Ground-state bootstrap of a pair of quartic oscillators

On the whole of ℝ², with ħ = 1, H = ½(p_x² + p_y²) + V and
  V = (x² + y²) + 0.25(x⁴ + y⁴) + 0.5(x² − y²)² − 0.1(x + y).
Bound the ground energy E₀ on both sides.

Bounds, including derived ones, are rounded outwards (lower ones down, upper ones up). Widths, growth factors and percentages come from the printed numbers, and keep two significant digits.

Expanded, V = 0.75x⁴ − x²y² + 0.75y⁴ + x² + y² − 0.1x − 0.1y. The ground state is invariant under (x, y) → (y, x). The partial derivatives of V are
  V_x = 3x³ − 2xy² + 2x − 0.1
  V_y = −2x²y + 3y³ + 2y − 0.1
Stationarity, ⟨[H, O]⟩ = 0, gives
  O = xp_x: ⟨p_x²⟩ = 3⟨x⁴⟩ − 2⟨x²y²⟩ + 2⟨x²⟩ − 0.1⟨x⟩
  O = p_x: 3⟨x³⟩ − 2⟨xy²⟩ + 2⟨x⟩ − 0.1 = 0
So E₀ = ⟨ε⟩, with ε = 2.25x⁴ − 3x²y² + 2.25y⁴ + 2x² + 2y² − 0.15x − 0.15y.

Every state has ⟨O†O⟩ ≥ 0, and the ground state also has ⟨O†[H, O]⟩ ≥ 0, as O cannot lower its energy. For O = ∂_x + W, with a polynomial W, these are ⟨P⟩ ≥ 0 and ⟨N⟩ ≥ 0, where
  P = xV_x + W² − W_x, N = ½V_xx − 2WV_x + 0.5|∇W|², and likewise in the other variables.

From below:
  O = ∂_x − 0.04 + 1.5x + 0.05x² − 0.03y²: P₁ = 3.0025x⁴ − 2.003x²y² + 0.0009y⁴ + 0.15x³ − 0.09xy² + 4.246x² + 0.0024y² − 0.32x − 1.4984
  O = ∂_y − 0.04 + 1.5y − 0.03x² + 0.05y²: P₂ = 0.0009x⁴ − 2.003x²y² + 3.0025y⁴ − 0.09x²y + 0.15y³ + 0.0024x² + 4.246y² − 0.32y − 1.4984
  ε − 0.5P₁ − 0.5P₂ = 0.7483x⁴ − 0.997x²y² + 0.7483y⁴ − 0.075x³ + 0.045x²y + 0.045xy² − 0.075y³ − 0.1242x² − 0.1242y² + 0.01x + 0.01y + 1.4984
This equals 1.46 + vᵀGv, where the positive pivots of G's Gaussian elimination show that it is a sum of squares:
  v = (y², x², y, x, 1), G = [0.7483, −0.4985, −0.0375, 0.0225, −0.065; −0.4985, 0.7483, 0.0225, −0.0375, −0.065; −0.0375, 0.0225, 0.0058, 0, 0.005; 0.0225, −0.0375, 0, 0.0058, 0.005; −0.065, −0.065, 0.005, 0.005, 0.0384], pivots ≈ 0.75, 0.42, 0.0039, 0.0037, 0.0041
Hence E₀ ≥ 1.46.

From above:
  O = ∂_x + 2.3x: N₃ = −13.8x⁴ + 9.2x²y² − 4.7x² − y² + 0.46x + 3.645
  O = ∂_y + 2.3y: N₄ = 9.2x²y² − 13.8y⁴ − x² − 4.7y² + 0.46y + 3.645
  −ε − 0.3N₃ − 0.3N₄ = 1.89x⁴ − 2.52x²y² + 1.89y⁴ − 0.29x² − 0.29y² + 0.012x + 0.012y − 2.187
This equals −2.28 + vᵀGv:
  v = (y², x², y, x, 1), G = [1.89, −1.26, 0, 0, −0.15; −1.26, 1.89, 0, 0, −0.15; 0, 0, 0.01, 0, 0.006; 0, 0, 0, 0.01, 0.006; −0.15, −0.15, 0.006, 0.006, 0.093], pivots ≈ 1.9, 1.1, 0.010, 0.010, 0.014
Hence E₀ ≤ 2.28.

Give weight 1 to x and y and weight 2 to each momentum. Both conditions, for all O up to a total weight, and stationarity, for products of two such O, form a semidefinite program in the moments. Its least and greatest ⟨H⟩ bound E₀, and its duals are checked exactly. The width between the bounds is relative to the zero-point energy, E₀ − min V ≈ 1.71.

constraints | free moments | lower | upper | width | seconds
⟨V⟩ with position moments only | 8 | −0.0050 | none | — | 0.01
weight 2, without ⟨O†[H, O]⟩ ≥ 0 | 7 | 1.46 | none | — | 0.01
weight 2 (8 operators) | 10 | 1.46 | 2.19 | 0.43 | 0.03
weight 3 (16 operators) | 20 | 1.7000 | 1.720 | 0.012 | 0.05
weight 4 (30 operators) | 30 | 1.701562 | 1.70180 | 1.4×10⁻⁴ | 0.1
weight 5 (50 operators) | 48 | 1.70157455 | 1.70157475 | 1.2×10⁻⁷ | 0.5

Trial states give E₀ ≤ 1.7036 (Hartree product) and E₀ ≤ 1.70157458 (44 oscillator states a variable). The bootstrap's upper bound passes the first at weight 4.

With constraints left out at weight 4, each bound's distance from the opposite end of the best interval, [1.70157455, 1.70157458], grows by the factor in brackets:

restriction | lower | upper
momenta appear in no product | 1.6965 (×400) | 2.19 (×2200)
no product of two momenta | 1.701502 (×5.8) | 1.70183 (×1.1)
no O above weight 2 mixes variables | 1.6994 (×170) | 1.7094 (×35)
⟨O†O⟩ only without momenta | 1.46 (×19000) | 1.738 (×160)
⟨O†O⟩ only to weight 3 | 1.7002 (×110) | 1.7060 (×20)

The same constraints bound other means. The further columns are uncertified.

mean of | certified at weight 4 | a loose optimum at weight 2, without ⟨O†[H, O]⟩ ≥ 0 | Hartree product state
x | [0.02776, 0.02789] | 0.023 | 0.028
x² | [0.26371, 0.26398] | 0.33 | 0.26
xy | [0.000853, 0.000879] | 0.00070 | 0.00076
x⁴ | [0.19460, 0.19480] | 0.11 | 0.19
p_x² | [0.96117, 0.96149] | 0.76 | 0.96

The covariance of x and y is in [0.000075, 0.000109], so they are correlated. O = x − y − 0.01x² + 0.01y² − 0.06x³ − 0.05x²y + 0.05xy² + 0.06y³ has zero mean, ⟨O[H, O]⟩ ≤ 0.9367 and ⟨O²⟩ ≥ 0.4945, so E₁ − E₀ ≤ 1.895 (diagonalization gives 1.890). A Gaussian with variances 0.26 and 0.26, centred at (0.03, 0.03), gives E₀ ≤ 1.7156, above the best upper bound by 0.82% of the zero-point energy.